Band minimum with Rashba spin–orbit coupling and a Zeeman term, in a rectangular lattice with plane group p2gg

A spin-½ particle in the infinite plane has H = p² + p₁σy − p₂σx + 0.2 σz + V, where p₁ and p₂ are the components of −i∇ along ∇x and across it (on the side of ∇y), and

V = −C₁ + 0.8 C₂
C₁ = cos x cos y
C₂ = sin x sin 2y

The coordinates are the phases bᵢ·r of the cell's reciprocal basis, so ∇² = ∂x² + 2∂y², with energies in units of ħ²b₁²/2m. Reciprocal vectors G = (h, j) have integer entries, and |G|² = h² + 2j². Bound its least energy E₁ over all Bloch vectors.

Bounds are rounded outwards (lower ones down, upper ones up), and squared distances are rounded up. Percentages come from the printed numbers.

Term by term V ≥ −(1×1 + 0.8×1) = −1.8, and subdividing the cell proves V ≥ v = −1.12. First bound E₀, the least energy of p² + V, whose eigenfunction is positive and so fully symmetric.

function | t = p² | mean square
f₁ = 1 | 0 | 1
f₂ = cos x cos y | 3 | 1/4
f₃ = cos 2x | 4 | 1/2
f₄ = sin 2x sin y | 6 | 1/4
f₅ = cos 2y | 8 | 1/2
f₆ = sin x sin 2y | 9 | 1/4
f₇ = cos 2x cos 2y | 12 | 1/4
f₈ = sin 2x sin 3y | 22 | 1/4

C₁f₁ = f₂
C₂f₁ = f₆
Vf₁ = −f₂ + 0.8 f₆
C₁f₂ = (1/4) f₁ + (1/4) f₃ + (1/4) f₅ + (1/4) f₇
C₂f₂ = (1/4) f₄ + (1/4) f₈
Vf₂ = −0.25 f₁ − 0.25 f₃ + 0.2 f₄ − 0.25 f₅ − 0.25 f₇ + 0.2 f₈

Orthogonal to f₁ and f₂, p² + V ≥ t + v ≥ 4 − 1.12 = 2.88. So E = −0.103 is a lower bound if the Schur complement of p² + V − E on f₁ and f₂ is nonnegative. Each other function lowers that by at most the product of its couplings over t + v − E, which leaves [[a, b], [b, c]], with
a = 0.103 − 0.16/7.983 ≥ 0.0829
c = 0.77575 − 0.03125/2.983 − 0.01/4.983 − 0.03125/6.983 − 0.015625/10.983 − 0.01/20.983 ≥ 0.7568
b = −0.25
As a > 0 and ac ≥ b², E₀ ≥ −0.103. From above, f₁ + u f₂ has energy (−0.5 u + 0.75 u²)/(1 + 0.25 u²), and u = 0.32 gives E₀ ≤ −0.081. More functions give −0.0997 ≤ E₀ ≤ −0.0996.

Without V the least energy is min [p² − √(p² + 0.04)] = −0.29, so E₁ ≥ −1.410. Multiplying the minimizing spinor plane wave by that eigenfunction gives E₁ ≤ E₀ − 0.29 ≤ −0.389. Completing squares, H = (p₁ + 0.5σy)² + (p₂ − 0.5σx)² − 0.5 + 0.2σz + V. A gauge field, even a matrix one, can't bring the kinetic energy below that of the spinor's modulus, so this diamagnetic inequality gives E₁ ≥ E₀ − 0.5 − 0.2 ≥ −0.800. Or give a share s of p² to the spin terms and the rest to V, and add the two parts' least energies. These rows include the best of s = 0.1, 0.2, …, 0.9:

s | spin part ≥ | lattice part ≥ | E₁ ≥
0.4 | −0.641 | −0.163 | −0.804
0.6 | −0.441 | −0.234 | −0.675
0.8 | −0.345 | −0.395 | −0.740

V's symmetries, with the spin turned to match and time reversed for each reflection, leave 1/4 of the zone, a quadrilateral with corners Γ = (0, 0), X = (1/2, 0), Y = (0, 1/2) and S = (1/2, 1/2). Keep 130 spinor waves, and use H ≥ p² − |p| − 1.32 on the rest, with |p| ≥ |G| − max |k|, in a Schur complement at energy 0.8, to get a lower matrix. Cut the domain into cells, and let μ be the lower matrix's least eigenvalue at k, which is at most the lowest band there. For any point c, μ − |k − c|² is concave in k, so its least value at the corners bounds the whole cell. With rounded entries, eight triangles give E₁ ≥ −0.460:

corners | μ there | c | squared distance to c | least difference
Γ, (0, 1/4), (1/4, 1/4) | −0.334, −0.402, −0.409 | (0.14, 0.19) | 0.092, 0.027, 0.020 | −0.429
Γ, (1/4, 0), (1/4, 1/4) | −0.334, −0.385, −0.409 | (0.23, 0.15) | 0.098, 0.046, 0.021 | −0.432
(0, 1/4), Y, (1/4, 1/4) | −0.402, −0.375, −0.409 | (0.14, 0.35) | 0.040, 0.065, 0.033 | −0.442
(1/4, 0), X, (1/4, 1/4) | −0.385, −0.415, −0.409 | (0.38, 0.12) | 0.046, 0.044, 0.051 | −0.460
(1/4, 1/4), Y, S | −0.409, −0.375, −0.314 | (0.19, 0.37) | 0.033, 0.070, 0.130 | −0.445
(1/4, 1/4), (3/8, 1/8), (1/2, 1/4) | −0.409, −0.412, −0.394 | (0.35, 0.2) | 0.015, 0.012, 0.028 | −0.424
(1/4, 1/4), (1/2, 1/4), S | −0.409, −0.394, −0.314 | (0.35, 0.3) | 0.015, 0.028, 0.103 | −0.424
(3/8, 1/8), X, (1/2, 1/4) | −0.412, −0.415, −0.394 | (0.5, 0.1) | 0.017, 0.020, 0.045 | −0.439

Ritz's value at about (0.465, 0), found by the bisection below, gives E₁ ≤ −0.415521. The slack is the distance to the best upper bound, as a share of E₀ − E₁ ≈ 0.316. Now bisect the worst cell repeatedly, each half keeping its parent's bound if that is better. Here the corner values and distances aren't rounded.

method | E₁ ≥ | slack | time
diamagnetic | −0.800 | 122% | –
sharing, s = 0.6 | −0.675 | 82% | –
two triangles | −0.523 | 34% | 29 ms
eight triangles | −0.459 | 14% | 0.2 s
30 triangles | −0.4194 | 1.2% | 0.6 s
120 triangles | −0.415541 | 0.0063% | 2.6 s

So −0.415541 ≤ E₁ ≤ −0.415521. At Γ the band is at least −0.334, so the minimum isn't there. The spin terms gain between 1.08 and 1.09 times what they do without V. At other couplings:

spin–orbit terms times | E₀ − E₁ | without V | a near-best k
0.5 | [0.206, 0.207] | 0.200 | (0, 0)
1 | [0.315, 0.316] | 0.290 | (0.46, 0)
1.5 | [0.671, 0.673] | 0.580 | (0, 0.38)